Zero-point isotope shift between ⁹Be³⁵Cl and ⁹Be³⁷Cl

The ²Σ⁺ state of ⁹Be³⁵Cl, not rotating and with electron spin ignored, is modelled in cm⁻¹ on the whole line by

H = −4.61112 d²/dx² + V, V = 36450y² − 2300y³ + 3300y⁴ − 700y⁵, y = 1 − e⁻ˣ < 1.

Here x = 1.4(r − 1.824) for a bond length r in Å, and the reduced mass 7.16549 u gives the kinetic coefficient K = 4.61112. V was fitted to CCSD(T)/def2-TZVPP energies from 1.56 to 2.27 Å (rms error 5 cm⁻¹ about its unrounded minimum) and made to keep a single well outside that range; the rounded numbers define H.

For ⁹Be³⁷Cl (reduced mass 7.2457 u) V is the same and K = 4.56008. With E(K) the lowest eigenvalue, bound Δ = E(4.61112) − E(4.56008), and the rms spread of r in ⁹Be³⁵Cl. All claims are about this model, not about experiment.

Bounds, including derived ones and any figure marked "at least", are rounded outwards (lower ones down, upper ones up). Percentages of Δ come from the printed bounds, and ⟨V⟩ is the printed upper bound less the kinetic energy.

Sturm's theorem gives V ≥ 36013y², a Morse curve, so at each K used below

E(K) ≥ √(36013K) − K/4.

This is 406.35 for ⁹Be³⁵Cl and 404.10 for ⁹Be³⁷Cl. The state exp(−px − be⁻ˣ) has kinetic energy Kp/2. For ⁹Be³⁵Cl, p = 88.45 and b = 89 give 203.92678 and ⟨V⟩ ≈ 205.11914, so E ≤ 409.04592, with energy variance 7.159. For ⁹Be³⁷Cl, p = 89.05 and b = 89.6 give 203.03756 and ⟨V⟩ ≈ 203.74330, so E ≤ 406.78086, with energy variance 6.684. From V ≥ 36000y², the next levels are at least 1211.9 and 1205.2. Temple's inequality subtracts 7.159/802.85 and 6.684/798.42, leaving the lower bounds 409.03700 and 406.77248.

Subtracting gives −0.5 ≤ Δ ≤ 5.0 with the Morse bound, which does not even fix the sign. But H is linear in K, so E(K) is concave, and the slope Δ/0.05104 lies between those of chords reaching a distance h further out on either side, to fictitious masses. Errors in E are then multiplied by 0.05104/h, while curvature costs more as h grows. With h = 0.7, the Morse formula gives E(5.31112) ≥ 436.01 and E(3.86008) ≥ 371.87, so

(436.01 − 409.04592)/0.7 ≤ Δ/0.05104 ≤ (406.78086 − 371.87)/0.7, or 1.96 ≤ Δ ≤ 2.55.

The table repeats this with three grades of bound on E, each also calculated at the fictitious masses. The last multiplies the trial state by a sextic in y (4 ms per mass), which gives [409.0432373, 409.0432374] and [406.7782330, 406.7782331] for the two real ones.

Δ from | Morse | Temple | Temple, 7 functions
subtraction | [−0.5, 5.0] | [2.256, 2.274] | [2.2650042, 2.2650044]
h = 2 | [1.97, 2.65] | [2.05, 2.60] | [2.05, 2.60]
h = 0.7 | [1.96, 2.55] | [2.17, 2.37] | [2.17, 2.37]
h = 0.2 | [1.5, 3.0] | [2.232, 2.300] | [2.234, 2.297]
h = 0.05 | [−0.6, 5.1] | [2.243, 2.287] | [2.252, 2.278]
h = 0.009 | [−14, 18] | [2.20, 2.33] | [2.257, 2.273]

With the Morse bound, chords at h = 0.7 narrow the width from 243% of Δ to 26%. With Temple's, subtraction (0.79% of Δ) beats the best chords (1.9%, at h = 0.05). With 7 functions, subtraction (8.8×10⁻⁶% of Δ) beats the best chords (0.71%, at h = 0.009). The table's best ends give 2.2650042 ≤ Δ ≤ 2.2650044 cm⁻¹. The harmonic rule √36450·(√4.61112 − √4.56008) = 2.27527 is too high by at least 0.010; less the Morse term 0.05104/4 it is 2.26251, too low by at least 0.0024.

The slope dE/dK is ⟨−d²/dx²⟩. Chords to K = 4.61112 ± 0.005, with 11 functions, put it between 44.2412 and 44.2654, so Heisenberg's inequality gives Var x ≥ 1/(4·44.2654). In the other direction, the sum rule Σₙ(Eₙ − E₀)|x₀ₙ|² = 4.61112 gives Var x ≤ 4.61112/(E₁ − E₀). From V ≥ 36000y², E₂ ≥ 2008, and Lehmann's method with 10 functions proves E₁ − E₀ ≥ 811.016. Dividing by the scale 1.4 Å⁻¹, the rms spread of r in ⁹Be³⁵Cl lies in [5.367, 5.386] pm. A grid solution has 5.377 pm, with 0.64% of the sum rule beyond n = 1 (both uncertified). The harmonic value 5.3565 pm is too low by at least 0.010 pm.

Gaps and ratios use the printed bounds unless stated. Intermediate decimals and uncertified values are each rounded from full precision.